The dipole moment μ_z of chlorine monofluoride from density matrices under an energy cap

Chlorine monofluoride, ClF, has a bond of 1.64 Å, with z pointing from Cl to F. Ĥ is the Coulomb Hamiltonian of 10 electrons (16 more are frozen) in 8 orbitals: 2π⁴ 7σ² 3π⁴ of Hartree–Fock (RHF) in cc-pVTZ, and the span of their 3 most occupied MP2 natural virtuals. Its rounded integrals define a finite-basis problem, not the continuum one. Energies are in mEh, with totals counted from E(RHF) = −558.900 Eh. The Fock levels are 2π −720 (87% on F), 7σ −694 (60% on F), 3π −493 (87% on Cl), 8σ 254 (64% on Cl) and 4π 1057. Percentages are uncertified weights of orbitals on atoms and, below, of vectors in excitations i → a of the RHF determinant (only the largest are listed).

ψ is the lowest of 326 ¹A₁ states (in C₂v), and A is the dipole moment μ_z, Σqz over all charges q, about the centre of nuclear charge (in D). Operators are projected on these states. Enclose ⟨A⟩ in ψ by semidefinite programs over the 337 elements of the one- and two-electron density matrices, given the electron number N, the spin S and an upper bound U on the energy. Bounds are rounded outwards. Widths are taken from the printed bounds; other table entries, intermediate steps and diagnostics use unrounded values.

The one-electron matrix of A has the rounded eigenvalues −5.2 (×2), −4.32, −2.43 (×2), 2.43, 3.29 (×2), and the frozen electrons add 11.11. Filling the unrounded ones from either end with 5 pairs gives A₋ = −28.1 ≤ A ≤ A₊ = 19.4. Shell by shell, RHF gives 11.108 (frozen electrons) − 4×4.231 (2π) − 2×1.769 (7σ) + 4×2.026 (3π) ≈ −1.25. Every state has ⟨O†O⟩ ≥ 0 for O ~ aa (D), a†a† (Q) and a†a (G), and ⟨O†O + OO†⟩ ≥ 0 for aaa (T1) and a†aa (T2). For O ~ a†a that keep its spin and spatial symmetry, the eigenstate ψ also obeys 7 Brillouin equations ⟨[Ĥ, O]⟩ = 0 (B) and, being the lowest, stability, ⟨[O†, [Ĥ, O]]⟩ ≥ 0 (St). So ⟨A⟩ lies between the extremes of A over all density matrices that pass these tests and have ⟨Ĥ⟩ ≤ U; no gap is needed. With U = −88.58, from full CI, verified dual solutions give these intervals, whose widths are in units of 0.0928, the distance from RHF's −1.2507 to the uncertified true −1.1579:
conditions | largest block | seconds | energy ≥ | ⟨A⟩ | width
D and occupations ≤ 2 | 15 | 0.20 | −7911 | [−22.4, 14.3] | 400
DQ | 15 | 0.27 | −486 | [−7.0, 4.6] | 120
DQG | 22 | 0.59 | −94.6 | [−2.0, −0.3] | 18
DQG + B | 22 | 0.47 | −94.6 | [−1.30, −0.96] | 3.7
DQG + T1 + T2 | 144 | 11 | −88.79 | [−1.30, −1.01] | 3.1
DQG + T1 + T2 + B | 144 | 10 | −88.79 | [−1.182, −1.131] | 0.55

B removes 80% of the DQG width. It cannot raise the energy bound, since the relaxed set is closed under orbital rotations. T1 and T2 take the distance from that bound to U from 6.02 to 0.21, for which a square-root law predicts a width of 1.7×√(0.21/6.02) ≈ 0.32; it is 0.29. Keeping occupations between 0 and 2, DQG + B gives [−1.32, −0.92] without D, [−1.48, −0.69] without Q and [−3.8, 2.7] without G.

On states of this N and S, with the squares O†O sorted by O's spin, the DQG certificates read, with rounded multipliers, A + 2.0 ⪰ 0.0630(U − Ĥ) + squares, whose mean in ψ includes 72% from singlet G, 13% from triplet G and 9.1% from singlet Q; and −0.3 − A ⪰ 0.0638(U − Ĥ) + squares, whose mean in ψ includes 73% from singlet G, 13% from triplet G and 7.8% from singlet Q. DQG's extreme one-electron density matrices (uncertified) differ most in:
element | of A | at the minimum | in ψ | at the maximum
7σ–8σ | 3.27 | −0.090 | −0.0005 | 0.096
3π–4π | 1.67 | −0.028 | −0.005 | 0.013
2π–4π | 0.11 | 0.034 | 0.017 | 0.0001
8σ | −0.13 | 0.054 | 0.045 | 0.063
The minimum has |⟨[Ĥ, O]⟩| = 190 for the rotation of 7σ into 8σ, and a violated doublet T2 condition, led by a†(3π) a(2π) a(8σ). The maximum has |⟨[Ĥ, O]⟩| = 200 for the rotation of 7σ into 8σ, and a violated doublet T2 condition, led by a†(2π) a(2π) a(4π).

Looser caps give these intervals, beside the extremes over genuine states under the same cap:
cap U | all ¹A₁ states (uncertified) | DQG | DQG + B | DQG + B + St
none | – | [−28.1, 19.4] | [−26.6, 19.3] | [−10.3, 7.1]
0 (RHF) | [−4.0, 1.8] | [−4.2, 2.0] | [−2.0, 0.0] | [−2.0, 0.0]
−85.0 (CISD) | [−1.7, −0.6] | [−2.2, −0.1] | [−1.34, −0.90] | [−1.34, −0.90]
−88.58 (full CI) | [−1.174, −1.142] | [−2.0, −0.3] | [−1.30, −0.96] | [−1.30, −0.96]

Under the RHF and CISD caps, DQG + B gives a narrower interval than perfect knowledge of which density matrices belong to states would. With no cap, B and St leave 37% of DQG's interval, and B alone 97%. The RHF value, −1.2507, is first excluded by DQG + T1 + T2 + B, and that proves that correlation in this space raises ⟨A⟩ by 0.068 to 0.120 D. ⟨A⟩ is negative, as DQG is the first to prove, so that the F end is the negative one.